How many s, p, d, f and g electrons does W²¹⁺ have?

W²¹⁺ (iodine-like tungsten) has 53 electrons and a fixed nucleus, with H = Σᵢ(−½∇ᵢ² − 74/rᵢ) + W (continuum, nonrelativistic, atomic units), where W sums 1/rᵢⱼ over 1378 pairs. Let n count the electrons with orbital angular momentum l. Bound ⟨n⟩ in an exact ground state, of energy E.

Bounds are rounded outwards (lower ones down, upper ones up). The gap and percentages come from the printed numbers.

The Hartree–Fock determinant [Kr] 4d¹⁰ 4f⁷ ⁸S° gives E ≤ −15113. So for any number t, a lower bound L on H + tn gives, in the ground state, t⟨n⟩ ≥ L − E ≥ L + 15113. Smearing the 53 electrons to Gaussians of width s lowers their repulsion, and their difference from a screening charge (charges q shaped like exp(−r²/a²)) has a positive Coulomb energy. Dropping that square gives Onsager's inequality W ≥ Σᵢu(rᵢ) − D, with u(r) = maxₛ[Σq erf(r/√(a² + s²))/r − 1/(√(2π)s)] and D = ΣΣqq′/√(π(a² + a′²)). That leaves independent electrons, whose lowest levels we add up. At t = 0, (q, a) = (1.7, 0.02), (6.1, 0.056), (16.4, 0.15), (28.6, 0.4) gives D ≤ 4826.82 (the unrounded sum of self-energies near 57.6, 265, 715, 816 and cross terms near 197, 208, 137, 705, 487, 1239). At a few radii, with one term for each Gaussian and the smeared electron's self-energy last, adding the terms as rounded:

r | best s | u(r) | screened charge 74 − ru
0.01 | 0.014 | 74 + 118 + 123 + 81 − 28 = 368 | 70.3
0.02 | 0.016 | 62 + 114 + 122 + 81 − 25 = 354 | 66.9
0.05 | 0.025 | 33.1 + 91.6 + 117.4 + 80.1 − 16.0 = 306.2 | 58.7
0.1 | 0.040 | 17.0 + 58.6 + 104.6 + 78.7 − 10.0 = 248.9 | 49.1
0.2 | 0.066 | 8.5 + 30.5 + 75.1 + 73.6 − 6.0 = 181.7 | 37.7
0.5 | 0.15 | 3.40 + 12.20 + 32.77 + 51.60 − 2.66 = 97.31 | 25.3
1 | 0.37 | 1.70 + 6.10 + 16.39 + 28.33 − 1.08 = 51.44 | 22.6

Lower bounds on the filled levels of −½∇² − 74/r + u are 1s² −2386.26, 2s² −414.55, 2p⁶ −399.50, 3s² −113.06, 3p⁶ −105.91, 3d¹⁰ −92.33, 4s² −39.74, 4p⁶ −36.63, 4d¹⁰ −30.88, 4f⁷ −23.24, so E ≥ −10554.24 − 4826.82 ≥ −15382. That gap, 269 or 1.8% of the upper bound's size, gets divided by t, so t can't be small, while a large t distorts the atom.

The term tn shifts every level of one l by t, so t > 0 bounds the count from below and t < 0 from above. Each time the screening is refitted and the levels are refilled. An l that the determinant leaves empty is only lowered. The table has the best t tried from a round series, and, if that gives information, a smaller and a larger one.

l | t | L | count
s | 150 | −14566 | ≥ 3.6
s | 300 | −13966 | ≥ 3.8
s | 700 | −12966 | ≥ 3.0
s | −20 | −15588 | ≤ 23.8
s | −50 | −16123 | ≤ 20.2
s | −100 | −17604 | ≤ 25.0
p | 50 | −14701 | ≥ 8.2
p | 100 | −14147 | ≥ 9.6
p | 200 | −13547 | ≥ 7.8
p | −15 | −15703 | ≤ 39.4
p | −30 | −16100 | ≤ 32.9
p | −70 | −17523 | ≤ 34.5
d | 30 | −14990 | ≥ 4.1
d | 70 | −14590 | ≥ 7.4
d | 150 | −14393 | ≥ 4.8
d | −20 | −15858 | ≤ 37.3
d | −50 | −16820 | ≤ 34.2
d | −100 | −18570 | ≤ 34.6
f | 5000 | −15338 | ≥ −0.1 (no information)
f | −15 | −15538 | ≤ 28.4
f | −30 | −15805 | ≤ 23.1
f | −70 | −16803 | ≤ 24.2
g | −15 | −15386 | ≤ 18.2
g | −30 | −15530 | ≤ 13.9
g | −70 | −16448 | ≤ 19.1

With the s levels lowered by 50, (q, a) = (4.3, 0.031), (17.3, 0.12), (16.9, 0.35), (12.9, 2.5) gives D ≤ 3610.42 and, per electron, the lower bounds 1s² −2469.99, 2s² −495.49, 2p⁶ −430.75, 3s² −191.19, 3p⁶ −134.22, 3d¹⁰ −121.07, 4s² −110.84, 5s² −82.21, 6s² −69.18, 7s² −62.29, 8s² −58.35, 4p⁶ −57.77, 9s² −55.99, 10s² −54.51, 11s² −53.52, 12s² −52.84, 13s −52.34, so H + tn ≥ −12512.28 − 3610.42 ≥ −16123. Compared with t = 0, the filling has 2 more in 5s, 2 more in 6s, 2 more in 7s, 2 more in 8s, 2 more in 9s, 2 more in 10s, 2 more in 11s, 2 more in 12s and 1 more in 13s, with 10 fewer in 4d and 7 fewer in 4f. Hence the s count is ≤ (−16123 + 15113)/(−50) ≤ 20.2.

With the d levels raised by 70, (q, a) = (1.9, 0.021), (6.5, 0.061), (19.1, 0.17), (25, 0.44) gives D ≤ 4675.10 and, per electron, the lower bounds 1s² −2394.31, 2s² −419.59, 2p⁶ −405.10, 3s² −115.73, 3p⁶ −108.70, 4s² −41.40, 4p⁶ −38.31, 3d¹⁰ −25.34, 4f¹⁴ −24.83, 5s² −20.06, 5p −18.75, so H + tn ≥ −9914.61 − 4675.10 ≥ −14590. Compared with t = 0, the filling has 7 more in 4f, 2 more in 5s and 1 more in 5p, with 10 fewer in 4d. Hence the d count is ≥ (−14590 + 15113)/70 ≥ 7.4.

With the g levels lowered by 30, (q, a) = (2, 0.021), (7, 0.063), (18.8, 0.17), (24.7, 0.61) gives D ≤ 4156.25 and, per electron, the lower bounds 1s² −2405.80, 2s² −433.12, 2p⁶ −418.37, 3s² −128.74, 3p⁶ −121.84, 3d¹⁰ −108.89, 4s² −49.22, 4p⁶ −46.16, 5g¹⁷ −43.06, so H + tn ≥ −11372.90 − 4156.25 ≥ −15530. Compared with t = 0, the filling has 17 more in 5g, with 10 fewer in 4d and 7 fewer in 4f. Hence the g count is ≤ (−15530 + 15113)/(−30) ≤ 13.9.

Taking the best rows, and that each count lies between 0 and 53:

l | determinant | certified
s | 2 + 2 + 2 + 2 | 3.8 to 20.2
p | 6 + 6 + 6 | 9.6 to 32.9
d | 10 + 10 | 7.4 to 34.2
f | 7 | 0.0 to 23.1
g | 0 | 0.0 to 13.9

The lower bounds account for 20.8 of the 53 electrons, or 39%. The table shows a positive mean count for s, p and d, and leaves that open for f and g.